Anticommuting sets for the transverse-field Ising model on a star with six arms

Each site has a spin ½ with Pauli matrices X, Y, Z, and a string is a product of these. Enclose the lowest eigenvalue E₀ of
  (a) H = −3Z₁Z₂ − 3Z₁Z₃ − 3Z₁Z₄ − 3Z₁Z₅ − 3Z₁Z₆ − 3Z₁Z₇ − 5X₁ − 2X₂ − 2X₃ − 2X₄ − 2X₅ − 4X₆ − 4X₇
  (b) H = Z₁Z₂ + Z₁Z₃ + Z₁Z₄ + Z₁Z₅ − 3Z₁Z₆ − 3Z₁Z₇ − 5X₁ − 3X₂ − 3X₃ − 3X₄ − 3X₅ − 3X₆ − 5X₇

Bounds are rounded outwards (lower ones down, upper ones up). Percentages come from the rounded numbers as printed.

(a) Giving each term its own lowest eigenvalue, E₀ ≥ −39. These terms anticommute:
  Z₁Z₂ with X₁, X₂
  Z₁Z₃ with X₁, X₃
  Z₁Z₄ with X₁, X₄
  Z₁Z₅ with X₁, X₅
  Z₁Z₆ with X₁, X₆
  Z₁Z₇ with X₁, X₇
A sum Σ aP of mutually anticommuting strings squares to Σ a², so it is at least −√(Σ a²). Splitting the terms into such groups,
  −5X₁ − 3Z₁Z₂ ≥ −√(25 + 9) = −√34
  −2X₃ − 3Z₁Z₃ ≥ −√(4 + 9) = −√13
  −2X₄ − 3Z₁Z₄ ≥ −√(4 + 9) = −√13
  −2X₅ − 3Z₁Z₅ ≥ −√(4 + 9) = −√13
  −4X₆ − 3Z₁Z₆ ≥ −√(16 + 9) = −5
  −4X₇ − 3Z₁Z₇ ≥ −√(16 + 9) = −5
  −2X₂ ≥ −2
and E₀ ≥ −12 − 3√13 − √34 ≥ −28.6477.

Putting a = ⟨P⟩ gives Σ⟨P⟩² ≤ 1 on any such set. These inequalities can be added with weights, even where the sets overlap. The weighted sets
  2 × {Z₁Z₂, X₁}
  3 × {Z₁Z₂, X₂}
  2 × {Z₁Z₃, X₁}
  3 × {Z₁Z₃, X₃}
  2 × {Z₁Z₄, X₁}
  3 × {Z₁Z₄, X₄}
  2 × {Z₁Z₅, X₁}
  3 × {Z₁Z₅, X₅}
  6 × {Z₁Z₆, X₆}
  6 × {Z₁Z₇, X₇}
add up to 5⟨Z₁Z₂⟩² + 5⟨Z₁Z₃⟩² + 5⟨Z₁Z₄⟩² + 5⟨Z₁Z₅⟩² + 6⟨Z₁Z₆⟩² + 6⟨Z₁Z₇⟩² + 8⟨X₁⟩² + 3⟨X₂⟩² + 3⟨X₃⟩² + 3⟨X₄⟩² + 3⟨X₅⟩² + 6⟨X₆⟩² + 6⟨X₇⟩² ≤ 32. By Cauchy–Schwarz, with each squared coupling divided by its coefficient in that sum,
  ⟨H⟩² ≤ 32·(9/5 + 9/5 + 9/5 + 9/5 + 9/6 + 9/6 + 25/8 + 4/3 + 4/3 + 4/3 + 4/3 + 16/6 + 16/6) = 11516/15,
so E₀ ≥ −27.7081.

For an upper bound, take these blocks side by side (unnormalized, with Z = 1 on ↑):
  5|↑⟩ + |↓⟩ on site 1, with ⟨X₁⟩ = 5/13, ⟨Z₁⟩ = 12/13
  3|↑⟩ + |↓⟩ on site 2, with ⟨X₂⟩ = 3/5, ⟨Z₂⟩ = 4/5
  3|↑⟩ + |↓⟩ on site 3, with ⟨X₃⟩ = 3/5, ⟨Z₃⟩ = 4/5
  3|↑⟩ + |↓⟩ on site 4, with ⟨X₄⟩ = 3/5, ⟨Z₄⟩ = 4/5
  3|↑⟩ + |↓⟩ on site 5, with ⟨X₅⟩ = 3/5, ⟨Z₅⟩ = 4/5
  2|↑⟩ + |↓⟩ on site 6, with ⟨X₆⟩ = 4/5, ⟨Z₆⟩ = 3/5
  2|↑⟩ + |↓⟩ on site 7, with ⟨X₇⟩ = 4/5, ⟨Z₇⟩ = 3/5
A term's mean is the product of its parts' means in the blocks. This gives ⟨H⟩ = −3·(12/13)·(4/5) − 3·(12/13)·(4/5) − 3·(12/13)·(4/5) − 3·(12/13)·(4/5) − 3·(12/13)·(3/5) − 3·(12/13)·(3/5) − 5·(5/13) − 2·(3/5) − 2·(3/5) − 2·(3/5) − 2·(3/5) − 4·(4/5) − 4·(4/5) = −329/13 ≤ −25.3076.

Hence −27.7081 ≤ E₀ ≤ −25.3076, a gap of 9.5% of the trial energy's depth below the spectrum's mean (at 0). Numerically (uncertified) E₀ ≈ −25.7821, so the lower bound has 80% of the slack. In the numerical ground state the sets have Σ⟨P⟩² ≈ 0.67, 0.94, 0.67, 0.94, 0.67, 0.94, 0.67, 0.94, 0.97, 0.97. Equality in the bound would need, among other things, ⟨X₁⟩ ≈ 0.72, ⟨Z₁Z₆⟩ ≈ 0.58 and ⟨Z₁Z₇⟩ ≈ 0.58, where that state has 0.47, 0.50 and 0.50.

(b) Term by term, E₀ ≥ −35. Grouping the terms,
  −5X₁ − 3Z₁Z₆ ≥ −√(25 + 9) = −√34
  −3X₂ + Z₁Z₂ ≥ −√(9 + 1) = −√10
  −3X₃ + Z₁Z₃ ≥ −√(9 + 1) = −√10
  −3X₄ + Z₁Z₄ ≥ −√(9 + 1) = −√10
  −3X₅ + Z₁Z₅ ≥ −√(9 + 1) = −√10
  −5X₇ − 3Z₁Z₇ ≥ −√(25 + 9) = −√34
  −3X₆ ≥ −3
and E₀ ≥ −3 − 4√10 − 2√34 ≥ −27.3111.

The weighted sets
  3 × {Z₁Z₂, X₂}
  3 × {Z₁Z₃, X₃}
  3 × {Z₁Z₄, X₄}
  3 × {Z₁Z₅, X₅}
  4 × {Z₁Z₆, X₁}
  3 × {Z₁Z₆, X₆}
  1 × {Z₁Z₇, X₁}
  5 × {Z₁Z₇, X₇}
add up to 3⟨Z₁Z₂⟩² + 3⟨Z₁Z₃⟩² + 3⟨Z₁Z₄⟩² + 3⟨Z₁Z₅⟩² + 7⟨Z₁Z₆⟩² + 6⟨Z₁Z₇⟩² + 5⟨X₁⟩² + 3⟨X₂⟩² + 3⟨X₃⟩² + 3⟨X₄⟩² + 3⟨X₅⟩² + 3⟨X₆⟩² + 5⟨X₇⟩² ≤ 25. By Cauchy–Schwarz,
  ⟨H⟩² ≤ 25·(1/3 + 1/3 + 1/3 + 1/3 + 9/7 + 9/6 + 25/5 + 9/3 + 9/3 + 9/3 + 9/3 + 9/3 + 25/5) = 30575/42,
so E₀ ≥ −26.9811.

For an upper bound, take these blocks side by side:
  6|↑↑↑⟩ + 4|↑↑↓⟩ + 4|↑↓↑⟩ + 3|↑↓↓⟩ + 3|↓↑↑⟩ + 4|↓↑↓⟩ + 4|↓↓↑⟩ + 6|↓↓↓⟩ on sites 1, 6 and 7, with ⟨X₁⟩ = 68/77, ⟨Z₁⟩ = 0, ⟨X₆⟩ = ⟨X₇⟩ = 72/77, ⟨Z₁Z₆⟩ = ⟨Z₁Z₇⟩ = 27/77
  |↑⟩ + |↓⟩ on site 2, with ⟨X₂⟩ = 1, ⟨Z₂⟩ = 0
  |↑⟩ + |↓⟩ on site 3, with ⟨X₃⟩ = 1, ⟨Z₃⟩ = 0
  |↑⟩ + |↓⟩ on site 4, with ⟨X₄⟩ = 1, ⟨Z₄⟩ = 0
  |↑⟩ + |↓⟩ on site 5, with ⟨X₅⟩ = 1, ⟨Z₅⟩ = 0
This gives ⟨H⟩ = −3·(27/77) − 3·(27/77) − 5·(68/77) − 3 − 3 − 3 − 3 − 3·(72/77) − 5·(72/77) = −26.

Hence −26.9811 ≤ E₀ ≤ −26, a gap of 3.8% of the trial energy's depth below the spectrum's mean (at 0). Numerically E₀ ≈ −26.3125, so the lower bound has 68% of the slack. In the ground state the sets have Σ⟨P⟩² ≈ 1.00, 1.00, 1.00, 1.00, 0.88, 0.99, 0.83, 0.99. Equality in the bound would need, among other things, ⟨Z₁Z₇⟩ ≈ 0.46, ⟨X₁⟩ ≈ 0.93 and ⟨Z₁Z₂⟩ ≈ −0.31, where that state has 0.32, 0.85 and −0.15.